Quantum free energy of scalar vibrations on the square–octagon lattice with two types of bond at T = 1/4

The infinite square–octagon lattice has sites A, B, C and D in each cell (r₁,r₂). With a bare letter meaning cell 0, the bonds of type 1 are the translates of A–B, A–C, A–D(0,−1), B–D and C–D; those of type 2 are the translates of B–C(−1,0). Each site has one displacement u, with mass 1. Bonds have energy ½κ(u − u′)², with κ = 3 on type 1 and 1 on type 2. With ħ and Boltzmann's constant 1, bound W, the excess of the quantum over the classical free energy per mode.

Bounds are rounded outwards (lower ones down, upper ones up), and the gaps between them come from the printed numbers.

W is the mean of g = T ln(sinh y/y), y = 2√x, over the eigenvalues x = ω² of D, the matrix of force constants. As a sum of T ln(1 + x/ν²) over Matsubara frequencies ν, g(x) has derivatives of alternating sign. The absolute entries of D map the site weights (4, 3, 3, 4) to (66, 48, 48, 66), at most 33/2 times as much, so x ≤ 33/2.

Summing the squares in a row of Dᵏ gives the diagonal of D²ᵏ.
At A and D, D²: 9² + 3×3² = 108; D⁴: 108² + 54² + 2×48² + 18² + 2×9² + 2×3² = 19692; D⁶: 1422² + 864² + 2×717² + 450² + 2×225² + 2×69² + 2×54² + 6×9² = 4116348; D⁸: 19692² + 13392² + 2×10704² + 8514² + 2×4338² + 2×1836² + 2×1254² + 6×288² + 3×162² + 4×54² + 4×27² = 916874244.
At B and C, D²: 7² + 2×3² + 1² = 68; D⁴: 68² + 2×48² + 18² + 14² + 2×9² + 2×3² = 9932; D⁶: 778² + 2×717² + 414² + 2×225² + 184² + 2×69² + 4×27² + 2×18² + 2×9² = 1953212; D⁸: 2×10704² + 9932² + 7218² + 2×4338² + 2480² + 2×1254² + 4×864² + 2×540² + 2×288² + 2×162² + 4×54² + 4×27² + 18² = 430629764.

For k = 0, 1, …, the moments mₖ = ⟨xᵏ⟩ begin 1, 8, 88, 1100, 14812, 208928, 3034780, 44928416. The means of (33/2 − x)xᵏ begin 17/2, 44, 352, 3338, 35470, 412532.

A Gauss, Radau or Lobatto rule replaces the spectrum by a few weighted nodes with the same moments up to order K, fixing none, one or both ends of x's range as nodes. The others are the roots of a polynomial that is orthogonal under the weight which vanishes at those ends. The rule integrates a Hermite interpolant of g, whose remainder has one sign, so rules with a node at 0 give lower bounds and the others upper bounds.
K = 1: Lobatto gives (17/33) g(0) + (16/33) g(33/2), so W ≥ 0.646.
   Gauss gives g(8), so W ≤ 0.808.
K = 2: Radau gives (3/11) g(0) + (8/11) g(11), so W ≥ 0.736.
   Radau gives (289/385) g(88/17) + (96/385) g(33/2) ≈ 0.4395 + 0.3326, so W ≤ 0.773.
K = 3: Lobatto gives (2/11) g(0) + (11/17) g(8) + (32/187) g(33/2) ≈ 0 + 0.5226 + 0.2283, so W ≥ 0.750.
   Gauss, from the roots of 2x² − 33x + 88, gives 0.5255 g((33 − √385)/4) + 0.4745 g((33 + √385)/4) ≈ 0.2190 + 0.5432, so W ≤ 0.763.
K = 4: Radau, from the roots of 22x² − 452x + 1947, gives (89/649) g(0) + 0.53612 g(6.1461) + 0.326748 g(14.3993) ≈ 0 + 0.35706 + 0.39777, so W ≥ 0.7548.
   Radau, from the roots of 352x² − 4295x + 7656, gives 0.3662 g(2.168) + 0.50282 g(10.034) + 0.13096 g(33/2) ≈ 0.1070 + 0.4772 + 0.1747, so W ≤ 0.7589.
K = 5: Lobatto, from the roots of 638x² − 10714x + 37311, gives 0.1142 g(0) + 0.42984 g(4.9294) + 0.3542248 g(11.86367) + 0.101742 g(33/2) ≈ 0 + 0.24247 + 0.37775 + 0.13573, so W ≥ 0.7559.
   Gauss, from the roots of 89x³ − 2155x² + 13263x − 14364, gives 0.2602 g(1.371) + 0.48287 g(7.852) + 0.25695 g(14.99) ≈ 0.0513 + 0.3848 + 0.3214, so W ≤ 0.7575.
K = 6: Radau, from the roots of 133x³ − 3607x² + 27763x − 55680, gives (391/4640) g(0) + 0.270073 g(3.13450) + 0.414869 g(8.78840) + 0.230791 g(15.1974) ≈ 0 + 0.106850 + 0.358450 + 0.291369, so W ≥ 0.75666.
   Radau, from the roots of 919x³ − 20069x² + 110313x − 100836, gives 0.229146 g(1.13706) + 0.452684 g(7.08958) + 0.249135 g(13.6112) + 0.069035 g(33/2) ≈ 0.038267 + 0.334943 + 0.291920 + 0.092094, so W ≤ 0.75723.

Gaps are relative to the last row's midpoint, W ≈ 0.757, and some odd K are skipped.
K | W ≥ | W ≤ | gap/W
6 | 0.75666 | 0.75723 | 0.075%
7 | 0.75689 | 0.75712 | 0.030%
8 | 0.756986 | 0.757071 | 0.011%
10 | 0.757017 | 0.757033 | 0.0021%
12 | 0.7570249 | 0.7570276 | 0.00036%
14 | 0.75702615 | 0.75702665 | 6.6×10⁻⁵%
These rules and 20 exact moments took 0.1 s. The Wigner–Kirkwood series begins 4/3 − 88/45 + 3520/567 − 16928/675 ≈ −19.49, with growing terms. At K = 8, knowing only x ≤ 33 gives W ≤ 0.757095, and having no ceiling W ≤ 0.757113, which multiply the gap by 1.3 and 1.5.

Doubling the mass of every C changes the moments to 1, 57/8, 1185/16, 28377/32, 730017/64, …, and K = 14 then gives 0.68837901 ≤ W′ ≤ 0.68837940. The reduced isotopic partition-function ratio r per C has ln r = 4(W − W′)/T, so 1.098348 ≤ ln r ≤ 1.098363, where Bigeleisen and Mayer's first-order formula gives 2.33.